Is there a gap in a weighted Motzkin chain?

Each site of an infinite chain has the states |0⟩, |u⟩, |d⟩, and H = Σhᵢ, where hᵢ acts on 2 consecutive sites as P₁ + P₂ + P₃ + P₄, with orthogonal projectors on
P₁: |0u⟩ − 4|u0⟩
P₂: |d0⟩ − 4|0d⟩
P₃: 2|00⟩ − 3|ud⟩
P₄: |du⟩
Bound Δ, the infimum of the positive spectrum over all finite defects and domain walls between zero-energy states.

All bounds are rounded outwards (lower ones down, upper ones up). The percentage width comes from the printed bounds.

The moves conserve the count N(u) − N(d). Up to period 3, the repeating patterns on which no term acts are u and d.

Upper bounds. H maps a finite defect in such patterns only to other shapes and positions of it, and any positive level among these is at least Δ (z is the Bloch phase per step, tried at ±1). A search of hundreds of defects for low levels gave these examples:
- …ddd uuu… cannot move. On it H = 1.
- …uuu 0 uuu… only hops, in steps of 1. On it 17H = 17 − 4z − 4z⁻¹. At z = 1 this is 9/17.
- …ddd 0 uuu… reaches more than 1000 shapes. Keeping 3, 10, 40, 200, 1000 of them, always adding the narrowest neighbour (widths up to 2, 6, 21, 101, 501), and minimizing ⟨H²⟩/⟨H⟩, which ignores zero modes, gives Δ ≤ 0.0864, 0.05972, 0.05972, 0.05972, 0.05972.

On 3 sites, h₁+h₂ splits the strings on which it acts into connected classes:
000 0ud u0d ud0: [[136,−102,0,−102], [−102,166,−52,0], [0,−52,416,−52], [−102,0,−52,166]]/221, eigenvalues 0, 166/221, 276/221, 2
00u 0u0 u00 uud udu (and 1 more with this spectrum): [[81,−52,0,0,−102], [−52,221,−52,0,0], [0,−52,276,−102,0], [0,0,−102,153,0], [−102,0,0,0,374]]/221, eigenvalues 0.156, 0.415, 1, 1.59, …
0uu u0u uu0 (and 1 more with this spectrum): [[1,−4,0], [−4,17,−4], [0,−4,16]]/17, eigenvalues 0, 13/17, 21/17
0du d0u du0: [[33,−4,0], [−4,2,−4], [0,−4,33]]/17, eigenvalues 1/17, 33/17, 2
duu (and 1 more with this spectrum): 1

Lower bounds. Let εₘ be the least nonzero level of m consecutive terms with open ends. Terms more than 1 apart commute, so their products are ≥ 0, and ‖h‖ ≤ 1. Squaring the block and adding its translates, as Knabe did, then gives Δ ≥ (mεₘ − 1)/(m − 1), which no length below makes positive. More flexibly, a semidefinite program makes Σᵢⱼhᵢhⱼ/(m − |i − j|) − γΣhᵢ/m + Y⊗1 − 1⊗Y ≥ 0 on the block, where Y acts on the excited states of m − 1 terms, within each class of strings that they connect. Over all translates Y cancels and only distant products are missing, so H² ≥ γH and Δ ≥ γ.
m | largest matrix | εₘ ≥ | in the class of | unknowns in Y | γ | seconds
2 | 5 | 1/17 | 0du | 4 | fails (≈ −0.69) | 0.03
3 | 12 | 0.0432 | 0000 | 50 | fails (≈ −0.14) | 0.06
4 | 30 | 0.0592 | 0duuu | 371 | 0.0553 | 0.2
5 | 76 | 0.0592 | 0duuuu | 2625 | 0.05956 | 4
6 | 196 | 0.0592 | 0duuuuu | – | not run | 0.2

What mattered at m = 4. Each version of that inequality is limited by a worst block state (uncertified), whose products at distance 0, 1, … add up to about the best γ, in units of its energy.
version | % of its energy in the leading parts of h | products by distance | γ
Y = 0 | P₄: 51, P₁: 25, P₂: 25 (100% in all before rounding) | 1.000, −1.260, 0.010, 0.0001 | none
no products beyond distance 1 | P₄: 50.0, P₃: 47.2, P₁: 1.4, P₂: 1.4 | 1.000, −1.310 | none
full | P₄: 50, P₁: 25, P₂: 25 | 1.0000, −0.9554, 0.0107, 0.0001 | 0.0553

So 0.05956 ≤ Δ ≤ 0.05972, a width of 0.27% of the upper bound.